Contact forces on a line: energy bounds for ABCD with masses 1 : 1 : 6 : 1

Particles on a continuous line, at zero total momentum, have H = Σpᵢ²/2mᵢ − Σgᵢⱼ δ(xᵢ − xⱼ), with ħ = 1, masses m_A = 1, m_B = 1, m_C = 6 and m_D = 1, and couplings g_AB = 4, g_AC = 2, g_AD = 1, g_BC = 4, g_BD = 2 and g_CD = 0. Bound the bottom E of the spectrum of ABCD, and test its stability.

Bounds given as decimals are rounded outwards (lower ones down, upper ones up), and decimal values of ε down. Percentages come from the printed numbers.

Pairs. If the kinetic energy is shared out as Σaᵢⱼpᵢⱼ², with pᵢⱼ conjugate to xᵢ − xⱼ, each attractive pair contributes at least −g²/4a. With μ the reduced mass, the naive a = 1/(6μ) drops the pairs' overall motion, and Hall and Post's a = (mᵢ + mⱼ)/(2μΣm) does not. Their optimized version also mixes spectators' momenta into each pᵢⱼ (particles are numbered alphabetically). Percentages are gaps to the best upper bound, relative to its size.
The attractive pairs AB, AC, AD, BC and BD get a = (1/3, 7/36, 1/3, 7/36, 1/3) and E ≥ −12 − 36/7 − 3/4 − 144/7 − 3 = −1161/28 (117%), or a = (2/9, 49/108, 2/9, 49/108, 2/9) and E ≥ −18 − 108/49 − 9/8 − 432/49 − 9/2 ≥ −34.65 (82%). With p₁₂ = (p₁ − p₂)/2 − (29/242)p₃ − (23/242)p₄, p₁₃ = (p₁ − p₃)/2 − (17/66)(p₂ + p₄), p₁₄ = (p₁ − p₄)/2 + (205/698)p₂ + (199/698)p₃, p₂₃ = (p₂ − p₃)/2 − (11/70)p₁ − (1/5)p₄ and p₂₄ = (p₂ − p₄)/2 + (57/163)(p₁ + p₃), the shares can be a = (0.6154, 0.2805, 0.2495, 0.4662, 0.5133), rounded down, and E ≥ −21.60 (13%).

Orderings. Cut space into the orderings of the particles, and split each contact's g into shares y and y′ for the two orderings that meet there. In one ordering, give the particles numbers u that step up by y from left to right. Completing the squares |∂ᵢΨ + 2mᵢuᵢΨ|², with Σmu shifted to 0, absorbs those shares and leaves the energy ε = −2[Σmu² − (Σmu)²/Σm], so E ≥ min ε. One choice is y = g/2. Another is Barta's, 2mᵢuᵢ = −∂ᵢ ln ψ for ψ = exp(−Σκᵢⱼ|xᵢ − xⱼ|) with κ = μg, and then ε is ψ's local energy. Mirror images are counted together.
Here κ = 2 (AB), 12/7 (AC), 1/2 (AD), 24/7 (BC), 1 (BD) and 0 (CD).
ordering | ε for y = g/2 | 2mu from ψ | its ε
ABCD | −32 | −59/14, −17/7, 36/7, 3/2 | −15.16
ABDC | −148/9 | −59/14, −17/7, 3/2, 36/7 | −15.16
ACBD | −220/9 | −59/14, −12/7, 31/7, 3/2 | −20.06
ACDB | −4 | −59/14, −12/7, −1/2, 45/7 | −29.92
ADBC | −310/9 | −59/14, −1/2, −3/7, 36/7 | −11.31
ADCB | −8 | −59/14, −1/2, −12/7, 45/7 | −29.92
BACD | −148/9 | −45/7, −3/14, 36/7, 3/2 | −24.02
BADC | −11 | −45/7, −3/14, 3/2, 36/7 | −24.02
BCAD | −130/9 | −45/7, 12/7, 45/14, 3/2 | −27.20
BDAC | −121/9 | −45/7, 1/2, 11/14, 36/7 | −23.31
CABD | −340/9 | −36/7, −11/14, 31/7, 3/2 | −13.45
CBAD | −56 | −36/7, 3/7, 45/14, 3/2 | −8.59
Halving is limited by CBAD, where u = (0, 2, 4, 9/2) and E ≥ −2[161/4 − (21/2)²/9] = −56 (193%). Barta's choice is limited by ACDB, and gives E ≥ −29.92 (57%).

Best shares. Maximizing min ε, with y + y′ ≥ g at each contact, is a convex problem, whose solution is rounded here. The last column compares its multipliers with the orderings' probabilities in the best one-term trial state, each rounded so that they add up to 1.
ordering | y | ε | probability
ABCD | 1.28, 1.67, 0.41 | −19.39 | 0.130 / 0.135
ABDC | 1.37, 2.03, −0.41 | −19.55 | 0.041 / 0.043
ACBD | 1.67, 2.33, −0.91 | −19.51 | 0.147 / 0.146
ACDB | 1.56, −0.2, 2.91 | −19.44 | 0.067 / 0.050
ADBC | 1.74, −0.03, 1.4 | −19.34 | 0.048 / 0.055
ADCB | 1.53, 0.2, 2.6 | −19.49 | 0.074 / 0.060
BACD | 2.72, 0.54, 0.37 | −19.50 | 0.113 / 0.100
BADC | 2.63, 0.99, −0.37 | −19.45 | 0.036 / 0.032
BCAD | 2.59, 1.46, −0.53 | −19.41 | 0.140 / 0.128
BDAC | 2.91, 0.01, 0.44 | −19.36 | 0.039 / 0.034
CABD | 0.33, 2.61, −0.91 | −19.51 | 0.079 / 0.099
CBAD | 1.41, 1.39, −0.74 | −19.41 | 0.086 / 0.118
So E ≥ −19.55, and with six decimals in y, E ≥ −19.45 (1.9%, 0.1 s).

Upper bounds. The state exp(−Σ c × gap between neighbours) is continuous if each rate c depends only on the two groups that the gap separates, and an ordering then has weight Π1/c, as does its mirror image.
Barta's ψ has c = 59/14 (A|BCD), 45/7 (B|ACD), 36/7 (C|ABD), 3/2 (D|ABC), 93/14 (AB|CD), 83/14 (AC|BD) and 33/7 (AD|BC), and the weighted mean of its unrounded ε gives E ≤ −18.34. Rates (4.3, 5.8, 6.3, 2, 6.8, 6.3, 5.3) give −18.87, and a sum of six such terms gives −19.09 (5.9 s).

Result. The same method bounds the fragments, whose energies are the break-up thresholds. For the whole cluster, −19.45 ≤ E ≤ −19.09. The thresholds obey E(ABC) ≥ −16.60, E(BCD) ≥ −8.42, E(BC) + E(AD) ≥ −7.11 and E(ABD) ≥ −6.19, and the rest are no lower than the last, so ABCD is stable by at least 2.4.